Relaxation rate of a kinetically constrained spin chain

In equilibrium the sites of an infinite chain independently hold 0 or 1, with probabilities 2/3 and 1/3. Site i is redrawn at rate 1 in the surroundings 0·00, 0·01, 0·11, 1·01, 1·10, 1·11 (the dot is site i), and is frozen otherwise. Bound the generator's gap Δ.

All bounds are rounded outwards (lower ones down, upper ones up). The percentage width comes from the printed bounds, as does the percentage after “at least”, which is rounded down.

Minus the generator is H = Σhᵢ, where hᵢ = g(1 − average over site i), and the rate g depends on the context, which is written with a dot for that site. A site with 11 on its right is always mobile, so that string can spread to free any site, and only constants are invariant.

On 2 free sites (in parentheses) between fixed ones, the nonzero blocks of H are
0(00,01,10)00: [[2,−1,−1], [−2,2,0], [−2,0,2]]/3, eigenvalues 0, 2/3, 4/3
0(00,01,10,11)01: [[2,−1,−1,0], [−2,2,0,0], [−2,0,3,−1], [0,0,−2,2]]/3, characteristic polynomial x(x − 1)(3x² − 6x + 2), eigenvalues 0, (3 − √3)/3, 1, (3 + √3)/3
0(00,01,10,11)10 (and 2 more with this spectrum): [[1,0,−1,0], [0,1,0,−1], [−2,0,3,−1], [0,−2,−2,4]]/3, characteristic polynomial x(x − 1)(3x² − 6x + 1), eigenvalues 0, (3 − √6)/3, 1, (3 + √6)/3
0(00,01,10,11)11 (and 1 more with this spectrum): [[2,−1,−1,0], [−2,3,0,−1], [−2,0,3,−1], [0,−2,−2,4]]/3, eigenvalues 0, 1 (×2), 2
1(00,01,11)00: [[1,−1,0], [−2,3,−1], [0,−2,2]]/3, characteristic polynomial x(9x² − 18x + 7), eigenvalues 0, (3 − √2)/3, (3 + √2)/3

On 3 free sites, the slowest blocks of H are
0(000,001,010,011,100,101,111)00: [[3,−1,−1,0,−1,0,0], [−2,3,0,0,0,−1,0], [−2,0,2,0,0,0,0], [0,0,0,1,0,0,−1], [−2,0,0,0,3,−1,0], [0,−2,0,0,−2,5,−1], [0,0,0,−2,0,−2,4]]/3, characteristic polynomial x(x − 1)(3x − 5)(81x⁴ − 351x³ + 459x² − 201x + 20), eigenvalues 0, 0.139, 0.617, 1, 1.22, …
1(000,001,010,011,100,101,110,111)00: [[2,−1,−1,0,0,0,0,0], [−2,3,0,0,0,−1,0,0], [−2,0,3,0,0,0,−1,0], [0,0,0,1,0,0,0,−1], [0,0,0,0,1,−1,0,0], [0,−2,0,0,−2,5,0,−1], [0,0,−2,0,0,0,2,0], [0,0,0,−2,0,−2,0,4]]/3, characteristic polynomial x(x − 1)(81x⁶ − 486x⁵ + 1062x⁴ − 1032x³ + 437x² − 74x + 4), eigenvalues 0, 0.103, 0.204, 0.481, 1, …

A short certificate, checked exactly, is M = 0.19{h₁,h₂} + 0.34{h₂,h₃} + 0.28{h₃,h₄} + 0.19{h₄,h₅} + 0.25{h₁,h₃} + 0.35{h₂,h₄} + 0.4{h₃,h₅} + 0.35{h₁,h₄} + 0.65{h₂,h₅} + {h₁,h₅} + ΣᵢΣ_P aᵢ(P) Pᵢ ≥ 0, where h = ΣP, with one projector P for each context:
context | a₁, a₂, a₃, a₄, a₅ | 1 − Σa
0·00 | 0.04, 0.1, 0.35, 0.26, 0.16 | 0.09
0·01 | 0.1, 0.2, 0.2, 0.3, 0.11 | 0.09
0·11 | 0.18, 0.34, 0.24, 0.13, 0.02 | 0.09
1·01 | 0.15, 0.3, 0.35, 0.09, 0.02 | 0.09
1·10 | 0.05, 0.12, 0.35, 0.24, 0.15 | 0.09
1·11 | 0.2, 0.2, 0.25, 0.25, 0.01 | 0.09
The anticommutators have total weight 1 at each distance up to 4, as in H², and farther terms commute and have products ≥ 0. So the translates of M add up to at most H² − 0.09H, and Δ ≥ 0.09.

Upper bounds. A test function Σₓe^(ikx)uₓ gives Δ ≤ f/S, its Dirichlet form over its variance, per site. Below, [w] is 1 where the string w occurs and 0 elsewhere. For u = [011] at k = 0, f sums probability × rate × |change|² over one direction of each move that contributes: 01(1→0)01 4/243 × 2/3 × 1; 01(1→0)10 4/243 × 2/3 × 1; 11(1→0)11 1/243 × 2/3 × 1. S is the Fourier sum of the covariances at all distances, and both come from unrounded values. The best few distinct bounds from each length of string, with k the best multiple of π/2 or π/3 for each u:
u | mean | covariance at distance 0, 1, … | k | S | f | Δ ≤
[0] | 2/3 | 2/9 | 0 | 2/9 | 38/243 | 19/27
[00] | 4/9 | 20/81, 8/81 | π | 4/81 | 8/243 | 2/3
[01] | 2/9 | 14/81, −4/81 | π | 22/81 | 46/243 | 23/33
[011] | 2/27 | 50/729, −4/729, −4/729 | 0 | 34/729 | 2/81 | 9/17
[100] | 4/27 | 92/729, −16/729, −16/729 | π | 92/729 | 56/729 | 14/23
[1100] | 4/81 | 308/6561, −16/6561, −16/6561, −16/6561 | π | 340/6561 | 64/2187 | 48/85
[01100] | 8/243 | 0.0318, −64/59049, −64/59049, −64/59049, … | π/3 | 1976/59049 | 1336/59049 | 167/247
[011000] | 16/729 | 0.0215, −0.000482, −0.000482, −0.000482, … | π/3 | 12304/531441 | 10928/531441 | 683/769
Optimizing u on 2, 3, 7, 9 sites (2, 4, 64, 256 parameters, 0.3 s) gives Δ ≤ 2/3, 0.446, 0.3057, 0.3049 at k = 0.

Lower bounds. Let εₘ be the least nonzero level of m consecutive terms with the worst fixed boundary. Terms more than 2 apart commute, so their products are ≥ 0, and ‖h‖ ≤ 1. Squaring the block and adding its translates, as Knabe did, then gives Δ ≥ (mεₘ − 2²)/(m − 2), which no length below makes positive. More flexibly, a semidefinite program makes Σᵢⱼhᵢhⱼ/(m − |i − j|) − γΣhᵢ/m + Y⊗1 − 1⊗Y ≥ 0 on the block, where Y acts on the excited states of m − 1 terms, within each class of strings that they connect. Over all translates Y cancels and only distant products are missing, so H² ≥ γH and Δ ≥ γ.
m | largest matrix | εₘ ≥ | that boundary | unknowns in Y | γ | seconds
3 | 8 | 0.1030 | 1…00 | 42 | fails (≈ −0.28) | 0.02
4 | 16 | 0.1040 | 1…00 | 217 | 0.152 | 0.05
5 | 32 | 0.1097 | 0…00 | 960 | 0.291 | 0.3
6 | 64 | 0.1109 | 0…00 | 3968 | 0.3012 | 9
7 | 128 | 0.1110 | 0…00 | – | not run | 0.05
8 | 256 | 0.1110 | 0…00 | – | not run | 0.3

What mattered at m = 5. Each version of that inequality is limited by a worst block state (uncertified), whose products at distance 0, 1, … add up to about the best γ, in units of its energy. With Y = 0 it has 8, 28, 33, 24, 7% of its energy on successive terms, whereas Y forces equal shares.
version | % of its energy in the leading contexts | products by distance | γ
Y = 0 | 1·01: 49, 0·00: 32, 1·10: 10, 0·11: 8, the rest: 1 | 1.000, −0.236, −1.093, 0.080, 0.021 | none
no products beyond distance 2 | 1·01: 38, 0·00: 22, 1·10: 17, 0·01: 12, the rest: 11 | 1.0000, −0.3724, −0.5541 | 0.0734
full | 1·10: 31, 1·01: 30, 0·00: 16, 0·01: 11, the rest: 12 | 1.000, −0.543, −0.298, 0.069, 0.063 | 0.291

So 0.3012 ≤ Δ ≤ 0.3049, a width of 1.2% of the upper bound. The level ε₈ ≤ 0.1111, with ≈0, ≈0, <1, 1, 21, 46, 26, 6% of its energy on successive terms, lies at least 63% below Δ: the ends put it inside the bulk gap.